A moment hierarchy for spins 2 on a square prism with all its sides capped

All 12 sites have spin s = 2. H = Σ J Sᵢ·Sⱼ over 28 bonds:
J = 3 on 1–9, 1–12, 2–9, 2–10, 3–10, 3–11, 4–11, 4–12, 5–9, 5–12, 6–9, 6–10, 7–10, 7–11, 8–11, 8–12
J = 1 on 1–2, 1–4, 1–5, 2–3, 2–6, 3–4, 3–7, 4–8, 5–6, 5–8, 6–7, 7–8
It has 2.4×10⁸ states and 16 site symmetries. Enclose its ground-state energy E₀.

Bounds are rounded outwards (lower ones down, upper ones up). Gaps and percentages come from the printed bounds.

Luttinger–Tisza. As a matrix, J + diag(μ) ⪰ 0 for μ = 3 on {1…8} and 12 on {9,10,11,12}. Then H + ½Σ μSᵢ² is a sum of squares, and E₀ ≥ −½Σ μ s(s+1) = −½(8×3×6 + 4×12×6) ≥ −216.00. With s² instead, unentangled states have ⟨H⟩ ≥ −144.00.

Or split H into solvable pieces and their symmetry images, and add up the minima. S(A) sums the spins on the sites A:
  1.5 S₉·S(1,2,5,6) ≥ −1.5×2×(8 + 1) = −27; likewise S₁₀·S(2,3,6,7), S₁₁·S(3,4,7,8) and S₁₂·S(1,4,5,8)
  0.5 S(1,2,9)² ≥ 0 [8 images]
  0.25 S(1,5,9)² ≥ 0 [8 images]
Pairs in several pieces get their full J: 2×0.5 = 1 on 1–5; 1.5 + 1 + 0.5 = 3 on 1–9 (and pairs equivalent by symmetry). Subtract the squares' s(s+1) terms, 18×6 = 108. So E₀ ≥ −4×27 − 108 = −216. Luttinger–Tisza's optimum would make 1.5 S₉·S(1,2,5,6) ≈ −36.0, below its minimum.

From above, couple spins of sizes a and b to c (a ⊗ b → c), step by step. In a coupled state Sᵢ acts as gᵢS(A) (projection theorem), with g = 1 at first. Joining A to B adds the energy K times the product S(A)·S(B), where K = Σ J gᵢgⱼ over the bonds between them:
  Align S(1,4,5,8) to 8: g = 1/4, inner bonds 4×1×4 = 16.
  Align S(2,3,6,7) to 8: g = 1/4, inner bonds 4×1×4 = 16.
  Align S(9,11) to 4: g = 1/2.
  S(2,3,6,7) with S₁₀, 8 ⊗ 2 → 6: product (42 − 72 − 6)/2 = −18, K = 4×3×(1/4) = 3, energy −54; g scales by (72 − 18)/42 = 9/7 and −2/7.
  S(1,4,5,8) with S₁₂, 8 ⊗ 2 → 6: product (42 − 72 − 6)/2 = −18, K = 4×3×(1/4) = 3, energy −54; g scales by (72 − 18)/42 = 9/7 and −2/7.
  S(1,4,5,8,12) with S(2,3,6,7,10), 6 ⊗ 6 → 12: product (156 − 42 − 42)/2 = 36, K = 4×1×(9/28)×(9/28) = 81/196, energy 729/49; g scales by 1/2 and 1/2.
  S(1…8,10,12) with S(9,11), 12 ⊗ 4 → 8: product (72 − 156 − 20)/2 = −52, K = 8×3×(9/56)×(1/2) = 27/14, energy −702/7.
So E₀ ≤ 2×16 − 2×54 + 729/49 − 702/7 = −7909/49, with S = 8.

Matrix-product states of spin 8 keeping 10, 30, 100 and 300 multiplets (11 s) certify E₀ ≤ −166.53, −166.918, −166.925 and −166.925. From below, minimize ⟨H⟩ over moments that obey ⟨O†O⟩ ≥ 0 for O in a growing span of operators, and two commutator conditions that any ground state meets. Quadratics are Sᵢ·Sⱼ, Sᵢ×Sⱼ and the symmetric traceless tensors SᵢᵃSⱼᵇ (also with i = j). Gaps are relative to the best trial energy, −166.925:
  the identity and the 12 spins, which is Luttinger–Tisza with the best μ (9 moments, <0.1 s): E₀ ≥ −216.00, gap 29%
  + quadratics on the 28 bonds (110 moments, 0.1 s): E₀ ≥ −171.04, gap 2.5%
  + quadratics on 60 pairs within distance 2 (189 moments, 0.4 s): E₀ ≥ −167.50, gap 0.34%
  + quadratics on all 66 pairs (189 moments, 0.4 s): E₀ ≥ −167.48, gap 0.33%
  + ⟨[H, Sᵢ·Sⱼ×Sₖ]⟩ = 0 (189 moments, 0.2 s): E₀ ≥ −167.44, gap 0.31%
  + ⟨[O†, [H, O]]⟩ ≥ 0 (189 moments, 0.9 s): E₀ ≥ −167.40, gap 0.28%
  + Sᵢ(Sⱼ·Sₖ) and Sᵢ·Sⱼ×Sₖ on connected sites (1768 moments, 9 s): E₀ ≥ −166.937, gap 0.0072%
So −13.9115 ≤ E₀/12 ≤ −13.9104. Entanglement gains at least −144 + 166.925 = 22.925, and the enclosure's width, 0.012, is 0.052% of that.

The quadratics gain 48.52 in reaching −167.48. That bound falls to −172.51 (10% of the gain lost) without Sᵢ·Sⱼ, falls to −199.08 (65% of the gain lost) without Sᵢ×Sⱼ and barely changes without the tensors.

Uncertified mean ⟨Sᵢ·Sⱼ⟩ in the last relaxation (trial state in brackets), for 64 of the 66 pairs:
  distance 1: 3.75 (3.77) on 8 pairs like 1–2, 3.98 (4.00) on 4 pairs like 1–5, −4.44 (−4.44) on 16 pairs like 1–9
  distance 2: 3.55 (3.55) on 4 pairs like 1–3, 3.77 (3.77) on 8 pairs like 1–6, −3.38 (−3.39) on 16 pairs like 1–10, 3.55 (3.55) on 4 pairs like 9–10
  distance 3: 3.53 (3.55) on 4 pairs like 1–7
The pieces' gap of 29% arises as the trial state's unrounded correlations give 1.5 S₉·S(1,2,5,6) ≈ −26.64 against −27, 0.5 S(1,2,9)² ≈ 3.9 against 0 and 0.25 S(1,5,9)² ≈ 2.1 against 0.

With ⟨H⟩ at most the trial energy, quadratics and commutators certify that in any ground state ⟨Sᵢ·Sⱼ⟩, averaged over the 4 pairs like 1–5, is in [2.33, 4], out of [−6, 4]. Likewise 44.3 ≤ S(S+1) ≤ 72.5, so the total spin is between 7 and 8.